Forces and potentials from energy bounds for ¹Σ⁺ and ³Σ⁺ in two electrons on three charges 3/4 (line with spacings R and 2R, R = 4 bohr)

Two electrons move in the continuum around fixed point charges: X(1), X(2) and X(3) lie on a line in that order, with spacings R and 2R, where R = 4. In atomic units Ĥ = h₁ + h₂ + 1/r₁₂, with h = −∇²/2 − (3/4)/r_X(1) − (3/4)/r_X(2) − (3/4)/r_X(3). Energies omit the Coulomb energy among the centres, (9/16)/4 + (9/16)/8 + (9/16)/12 ≈ 0.258. The point group is C∞v, of whose rotations about the z axis only multiples of 45° are used to sort the states. In each of the sectors ¹Σ⁺ (totally symmetric) and ³Σ⁺, the levels are E₀ ≤ E₁ ≤ …, with each multiplet counted once. What does an enclosure of E₀ prove about the exact state?

Bounds are rounded outwards (lower ones and ρ down, upper ones up), and the factor 2λ + 2c − s is rounded up. Relative widths come from the printed numbers.

Certified lower bounds on the levels of h include −0.5925 (1σ), −0.4753 (2σ) and −0.4398 (3σ). Their sums bound the levels of Ĥ, as the repulsion is positive. Bazley's projection, 1/r₁₂ ≥ (Q r₁₂ Q)⁻¹ with Q spanned by the pairs of 36 orbitals, restores part of it:

sector | some low configurations without repulsion | Bazley's E₀ ≥ | Bazley's E₁ ≥
¹Σ⁺ | (1σ)² −1.1850, 1σ 2σ −1.0678, 1σ 3σ −1.0323 | −0.9282 | −0.8809
³Σ⁺ | 1σ 2σ −1.0678, 1σ 3σ −1.0323, 2σ 3σ −0.9151 | −0.9279 | −0.8445

A normalized ψ of K correlated Gaussians has λ = ⟨Ĥ⟩ and r = (Ĥ − λ)ψ. Even with half its kinetic energy, h is certified to stay above −0.99. So with T the electrons' kinetic energy and any s > 0, Ĥ + c ≥ (T + s)/2 for c = 1.98 + s/2. Given ρ ≤ E₁ and μ ≥ ⟨r|(Ĥ + c)⁻¹|r⟩, the weighted Temple inequality bounds λ − E₀ by ε = μ(ρ + c)/(ρ − λ). Where Bazley's bound on E₀ is closer, ε is the distance to that. The part χ of ψ orthogonal to the exact state lies above ρ and has ⟨χ|Ĥ − E₀|χ⟩ ≤ ε, so ‖χ‖² ≤ b = ε/(ρ − λ) and ⟨χ|T|χ⟩ ≤ τ = 2ε + (2λ + 2c − s)b. By hydrogen's inequality ⟨χ|1/r|χ⟩ ≤ ‖χ‖‖∇χ‖, its 1/r₁₂ is at most √(bτ), and its Σ1/r over both electrons twice that. For an operator A ≥ 0, √⟨A⟩ obeys the triangle inequality, so the exact mean lies between the two values (√⟨ψ|A|ψ⟩ ± √⟨χ|A|χ⟩)², once the larger is divided by 1 − b. Each step is rounded outwards, with μ covering the rounding of λ, and each ± has one more unit in its last digit for the rounding of the root before it.

¹Σ⁺ has ρ = −0.881, s = 0.5 and c = 2.23. Some smaller bases give:

K | λ | μ | ε | b | τ | √(T in ψ) ± √τ | exact T
32 | −0.9250 | 0.000734 | 0.0032 | 0.0728 | 0.161 | 0.737 ± 0.403 | [0.1, 1.5]
64 | −0.92531 | 9.23×10⁻⁵ | 0.00282 | 0.0637 | 0.141 | 0.737 ± 0.377 | [0.1, 1.4]
128 | −0.925348 | 8.18×10⁻⁶ | 0.000249 | 0.00562 | 0.0124 | 0.737 ± 0.113 | [0.38, 0.73]

At K = 256 (25 s), λ = −0.9253514 and μ = 7.24×10⁻⁷. Rounding up, ε = 0.0000221, b = 0.0000221/0.0443514 = 0.000499, τ = 2·0.0000221 + 2.11·0.000499 = 0.00110 and √(bτ) = 0.000741.

A | mean in ψ | its root ± √(bound in χ) | exact mean | relative width
T | 0.54339 | 0.7371 ± 0.0333 | [0.495, 0.594] | 18%
1/r₁₂ | 0.10289 | 0.3208 ± 0.0274 | [0.086, 0.122] | 35%
Σ1/r_X(1) | 0.63042 | 0.7940 ± 0.0386 | [0.57, 0.70] | 21%
Σ1/r_X(2) | 0.62506 | 0.7906 ± 0.0386 | [0.56, 0.69] | 21%
Σ1/r_X(3) | 0.84002 | 0.9165 ± 0.0386 | [0.77, 0.92] | 18%

³Σ⁺ has ρ = −0.845, s = 0.5 and c = 2.23. Some smaller bases give:

K | λ | μ | ε | b | τ | √(T in ψ) ± √τ | exact T
32 | −0.92487 | 0.000550 | 0.00303 | 0.0380 | 0.0867 | 0.739 ± 0.296 | [0.19, 1.12]
64 | −0.92507 | 6.28×10⁻⁵ | 0.00109 | 0.0137 | 0.0311 | 0.739 ± 0.178 | [0.31, 0.86]
128 | −0.9250961 | 4.42×10⁻⁶ | 0.0000765 | 0.000956 | 0.00218 | 0.7390 ± 0.0468 | [0.47, 0.62]

At K = 256 (24 s), λ = −0.92509762 and μ = 4.14×10⁻⁷. Rounding up, ε = 0.00000716, b = 0.00000716/0.08009762 = 8.94×10⁻⁵, τ = 2·0.00000716 + 2.11·8.94×10⁻⁵ = 0.000203 and √(bτ) = 0.000135.

A | mean in ψ | its root ± √(bound in χ) | exact mean | relative width
T | 0.54609 | 0.7390 ± 0.0144 | [0.525, 0.568] | 7.9%
1/r₁₂ | 0.10174 | 0.3190 ± 0.0118 | [0.094, 0.110] | 16%
Σ1/r_X(1) | 0.62927 | 0.7933 ± 0.0166 | [0.603, 0.656] | 8.4%
Σ1/r_X(2) | 0.62243 | 0.7889 ± 0.0166 | [0.596, 0.649] | 8.5%
Σ1/r_X(3) | 0.84554 | 0.9195 ± 0.0166 | [0.815, 0.877] | 7.3%

The total energy E is E₀ ∈ [λ − ε, λ] plus the centres' own [0.2578, 0.2579]. The virial theorem gives the force on a uniform stretch, −R dE/dR = E + ⟨T⟩:

state | E | E + ⟨T⟩ | dE/dR | the frame tends to
¹Σ⁺ | [−0.6676, −0.6674] | [−0.1726, −0.0734] | [0.018, 0.044] | shrink
³Σ⁺ | [−0.6674, −0.6671] | [−0.1424, −0.0991] | [0.024, 0.036] | shrink

The exact means are ordered (with overlapping ones in braces) as follows.
T: {¹Σ⁺, ³Σ⁺}
1/r₁₂: {¹Σ⁺, ³Σ⁺}
Σ1/r_X(1): {¹Σ⁺, ³Σ⁺}
Σ1/r_X(2): {¹Σ⁺, ³Σ⁺}
Σ1/r_X(3): {¹Σ⁺, ³Σ⁺}